A sum of squares for the XY model in a field on an infinite chain of period two

Each site has a spin ½ with Pauli matrices X, Y, Z, and a string is a product of these. H is the sum of h over all shifts of the site numbers by multiples of 2. Enclose the ground-state energy per cell, e₀, for
  (a) h = 2X₁X₂ + 2X₂X₃ + 2Y₁Y₂ + Y₂Y₃ − 3Z₁ − 3Z₂
  (b) h = 2X₁X₂ + 2X₂X₃ + 2Y₁Y₂ + Y₂Y₃ − 5Z₁ − 2Z₂

Bounds are rounded outwards (lower ones down, upper ones up). Unless stated otherwise, percentages come from the rounded numbers as printed.

(a) Giving each term its own lowest eigenvalue, e₀ ≥ −13. The aim is to write the energy as a constant plus squares A†A, whose means cannot be negative. H is unchanged by shifts. Average the ground state over them, and write ≃ between operators that then have equal means. In A†A, two strings with real coefficients leave a cross term only if they commute, and a relative factor i reverses that. Take
  A₁ = 2 + X₂X₃ + Y₂Y₃ − Z₂ − Z₃
    A₁² = 8 + 4X₂X₃ + 4Y₂Y₃ − 4Z₂ − 4Z₃ ≃ 8 + 4X₂X₃ + 4Y₂Y₃ − 4Z₂ − 4Z₁
  A₂ = 3 − 4Z₃ − 2iX₂Y₃ + iX₃Y₄ + 2iX₁Z₂Y₃ − iX₃Z₄Y₅
    A₂†A₂ = 35 − 24Z₃ + 16X₂X₃ + 8Y₃Y₄ − 16X₁Z₂X₃ − 8Y₃Z₄Y₅ ≃ 35 − 24Z₁ + 16X₂X₃ + 8Y₁Y₂ − 16X₁Z₂X₃ − 8Y₁Z₂Y₃
  A₃ = 5 + 2X₂X₃ + 4Y₁Y₂ − 6Z₂ − 4iX₁Y₂ + iX₂Y₃
    A₃†A₃ = 98 + 20X₂X₃ + 40Y₁Y₂ − 60Z₂ + 16X₁Z₂X₃ − 4Z₃ − 32Z₁ + 8Y₁Z₂Y₃ + 48X₁X₂ + 12Y₂Y₃ ≃ 98 + 20X₂X₃ + 40Y₁Y₂ − 60Z₂ + 16X₁Z₂X₃ − 36Z₁ + 8Y₁Z₂Y₃ + 48X₁X₂ + 12Y₂Y₃
Let W = 3A₁² + A₂†A₂ + A₃†A₃, and compare it with the energy term by term:
operator | coefficient in W | in 24h
X₁X₂ | 48 | 48
X₂X₃ | 3·4 + 16 + 20 = 48 | 48
Y₁Y₂ | 8 + 40 = 48 | 48
Y₂Y₃ | 3·4 + 12 = 24 | 24
Z₁ | 3·(−4) − 24 − 36 = −72 | −72
Z₂ | 3·(−4) − 60 = −72 | −72
X₁Z₂X₃ | −16 + 16 = 0 | 0
Y₁Z₂Y₃ | −8 + 8 = 0 | 0
1 | 3·8 + 35 + 98 = 157 | 0
So 24h ≃ W − 157. As ⟨W⟩ ≥ 0, e₀ ≥ −157/24 ≥ −6.5417.

For an upper bound, take the state (unnormalized, with Z = 1 on ↑), repeated every two sites:
  6|↑↑⟩ − 3|↑↓⟩ + 3|↓↑⟩ − |↓↓⟩ on sites 1 and 2, with ⟨X₁⟩ = 42/55, ⟨Y₁⟩ = ⟨Y₂⟩ = 0, ⟨Z₁⟩ = ⟨Z₂⟩ = 7/11, ⟨X₂⟩ = −42/55, ⟨X₁X₂⟩ = −6/11, ⟨Y₁Y₂⟩ = −6/55
A term's mean is the product of its parts' means in the blocks. This gives ⟨h⟩ = 2·(−6/11) + 2·(−42/55)·(42/55) + 2·(−6/55) − 3·(7/11) − 3·(7/11) ≤ −6.2935.

Hence −6.5417 ≤ e₀ ≤ −6.2935, a gap of 3.9% of the trial energy's depth below the spectrum's mean (at 0). A ring of 12 sites gives −6.358 (uncertified). Of the unrounded lower bound's slack in that ring, in shares rounded to add up, the squares in turn hold 26%, 47%, 27%.

(b) Term by term, e₀ ≥ −14. Average as before. Take
  A₁ = 5 + Y₂Y₃ + 2Y₃Y₄ − 5Z₃ − 2iX₂Y₃ − 2iY₃X₄
    A₁†A₁ = 63 + 10Y₂Y₃ + 20Y₃Y₄ − 50Z₃ + 4Y₂Y₄ − 4Z₂ − 8Z₄ + 20X₂X₃ + 20X₃X₄ + 8X₂X₄ ≃ 63 + 10Y₂Y₃ + 20Y₁Y₂ − 50Z₁ + 4Y₂Y₄ − 12Z₂ + 20X₂X₃ + 20X₁X₂ + 8X₂X₄
  A₂ = 2 − Z₂ − Z₄ − X₂X₄ − Y₂Y₄
    A₂² = 8 − 4Z₂ − 4Z₄ − 4X₂X₄ − 4Y₂Y₄ ≃ 8 − 8Z₂ − 4X₂X₄ − 4Y₂Y₄
Let W = A₁†A₁ + A₂²:
operator | in W | in 10h
X₁X₂ | 20 | 20
X₂X₃ | 20 | 20
Y₁Y₂ | 20 | 20
Y₂Y₃ | 10 | 10
Z₁ | −50 | −50
Z₂ | −12 − 8 = −20 | −20
Y₂Y₄ | 4 − 4 = 0 | 0
X₂X₄ | 8 − 4 = 4 | 0
1 | 63 + 8 = 71 | 0
So 10h ≃ W − 71 − 4X₂X₄. As ⟨W⟩ ≥ 0 and no string's mean exceeds 1 in size, e₀ ≥ (−71 − 4)/10 = −15/2 = −7.5.

For an upper bound, take the state, repeated every two sites:
  7|↑↑⟩ − 3|↑↓⟩ + 2|↓↑⟩ on sites 1 and 2, with ⟨X₁⟩ = 14/31, ⟨Y₁⟩ = ⟨Y₂⟩ = 0, ⟨Z₁⟩ = 27/31, ⟨X₂⟩ = −21/31, ⟨Z₂⟩ = 22/31, ⟨X₁X₂⟩ = ⟨Y₁Y₂⟩ = −6/31
This gives ⟨h⟩ = 2·(−6/31) + 2·(−21/31)·(14/31) + 2·(−6/31) − 5·(27/31) − 2·(22/31) = −6881/961 ≤ −7.1602.

Hence −7.5 ≤ e₀ ≤ −7.1602, a gap of 4.7% of the trial energy's depth below the spectrum's mean (at 0). A ring of 12 sites gives −7.222. The squares hold 21%, 22%, and the leftover terms 57%.